Completing the square for a sech-type well in two-dimensional hyperbolic space

(a) A particle in two-dimensional hyperbolic space of curvature −1 has H = −∇² + V with V = −20 sech²r − 2 sech⁴r (ħ²/2m = 1), where r is the distance from a fixed point. E₀ is its lowest energy. Bound E₀ from below by factorizing H, and from above by a trial state.
(b) As in (a), with V = −20 sech²r − 4 sech⁴r.
(c) As in (a), with V = −20 sech²r − 16 sech⁴r.

Bounds are rounded outwards (lower ones down, upper ones up). Gaps, and the percentages by which bounds miss, come from the rounded numbers as printed.

(a) The ground state has no node, so work among radial states. Here ∇²ψ = ψ″ + ψ′ coth r, with weight sinh r. Put y = sech²r ∈ (0, 1], so that y′ = −2y tanh r, tanh²r = 1 − y and V = −20y − 2y².

For real W(r), integrating ‖ψ′ + Wψ‖² by parts gives H = A†A + U, with A = d/dr + W and U = V + div W − W², where div W = W′ + W coth r. As A†A ≥ 0, E₀ ≥ inf U, and a number lies under U if the difference can be written with no negative term.

With W = a tanh r, U = a − a² + (a² + a − 20)y − 2y², and inf U is largest near a = 4.22. For W = (21/5) tanh r,
  div W = 21/5 + 21y/5 and W² = 441/25 − 441y/25
  U = −336/25 + 46y/25 − 2y²
  U + 68/5 = 4/25 + 46y/25 − 2y² = (1 − y)(4/25 + 2y) ≥ 0
so E₀ ≥ −68/5 = −13.6.

Upper bound. The mean energy of any trial state is at least E₀. The state ψ = (sech r)^a has ⟨yⁿ⁺¹⟩/⟨yⁿ⟩ = (2a + 2n − 1)/(2a + 2n + 1), and kinetic energy 2a²/(2a + 1). So ⟨H⟩ = 2a²/(2a + 1) − 20(2a − 1)/(2a + 1) − 2(2a − 1)/(2a + 3), which has a minimum near a = 4.29, and a = 13/3 gives E₀ ≤ 338/87 − 460/29 − 46/35 = −40472/3045 < −13.2912.

So −13.6000 ≤ E₀ ≤ −13.2912, a gap of 3.5% of the zero-point energy (8.71). Numerically (uncertified) E₀ ≈ −13.29181. On the same scale the lower bound misses it by 3.5%, and the upper by 0.0070%. In the numerical state, ⟨A†A⟩ makes up 1% of E₀ + 68/5 and ⟨U + 68/5⟩ the other 99%.

(b) Put y = sech²r ∈ (0, 1], so that y′ = −2y tanh r, tanh²r = 1 − y and V = −20y − 4y².

With W = a tanh r, U = a − a² + (a² + a − 20)y − 4y², and inf U is largest near a = 4.42. For W = (22/5) tanh r,
  div W = 22/5 + 22y/5 and W² = 484/25 − 484y/25
  U = −374/25 + 94y/25 − 4y²
  U + 76/5 = 6/25 + 94y/25 − 4y² = (1 − y)(6/25 + 4y) ≥ 0
so E₀ ≥ −76/5 = −15.2.

Upper bound. The state ψ = (sech r)^a has ⟨yⁿ⁺¹⟩/⟨yⁿ⟩ = (2a + 2n − 1)/(2a + 2n + 1), and kinetic energy 2a²/(2a + 1). So ⟨H⟩ = 2a²/(2a + 1) − 20(2a − 1)/(2a + 1) − 4(2a − 1)/(2a + 3), which has a minimum near a = 4.58, and a = 9/2 gives E₀ ≤ 81/20 − 16 − 8/3 = −877/60 < −14.6166.

So −15.2000 ≤ E₀ ≤ −14.6166, a gap of 6.2% of the zero-point energy (9.38). Numerically (uncertified) E₀ ≈ −14.61867. On the same scale the lower bound misses it by 6.2%, and the upper by 0.022%. In the numerical state, ⟨A†A⟩ makes up 1% of E₀ + 76/5 and ⟨U + 76/5⟩ the other 99%.

(c) Put y = sech²r ∈ (0, 1], so that y′ = −2y tanh r, tanh²r = 1 − y and V = −20y − 16y².

With W = ay tanh r, U = −(a + 20)y + (−a² + 3a − 16)y² + a²y³, and inf U is largest near a = 6.47. For W = 6y tanh r,
  div W = 18y² − 6y and W² = 36y² − 36y³
  U = −26y − 34y² + 36y³
  U + 247/10 = 247/10 − 26y − 34y² + 36y³ = (y − 9/10)²(259/10 + 36y) + (49/10)(y − 61/70)² ≥ 0
so E₀ ≥ −247/10 = −24.7.

Upper bound. The state ψ = (sech r)^a has ⟨yⁿ⁺¹⟩/⟨yⁿ⟩ = (2a + 2n − 1)/(2a + 2n + 1), and kinetic energy 2a²/(2a + 1). So ⟨H⟩ = 2a²/(2a + 1) − 20(2a − 1)/(2a + 1) − 16(2a − 1)/(2a + 3), which has a minimum near a = 6.17, and a = 6 gives E₀ ≤ 72/13 − 220/13 − 176/15 = −4508/195 < −23.1179.

So −24.7000 ≤ E₀ ≤ −23.1179, a gap of 12% of the zero-point energy (12.9). Numerically (uncertified) E₀ ≈ −23.12577. On the same scale the lower bound misses it by 12%, and the upper by 0.061%. In the numerical state, ⟨A†A⟩ makes up 35% of E₀ + 247/10 and ⟨U + 247/10⟩ the other 65%.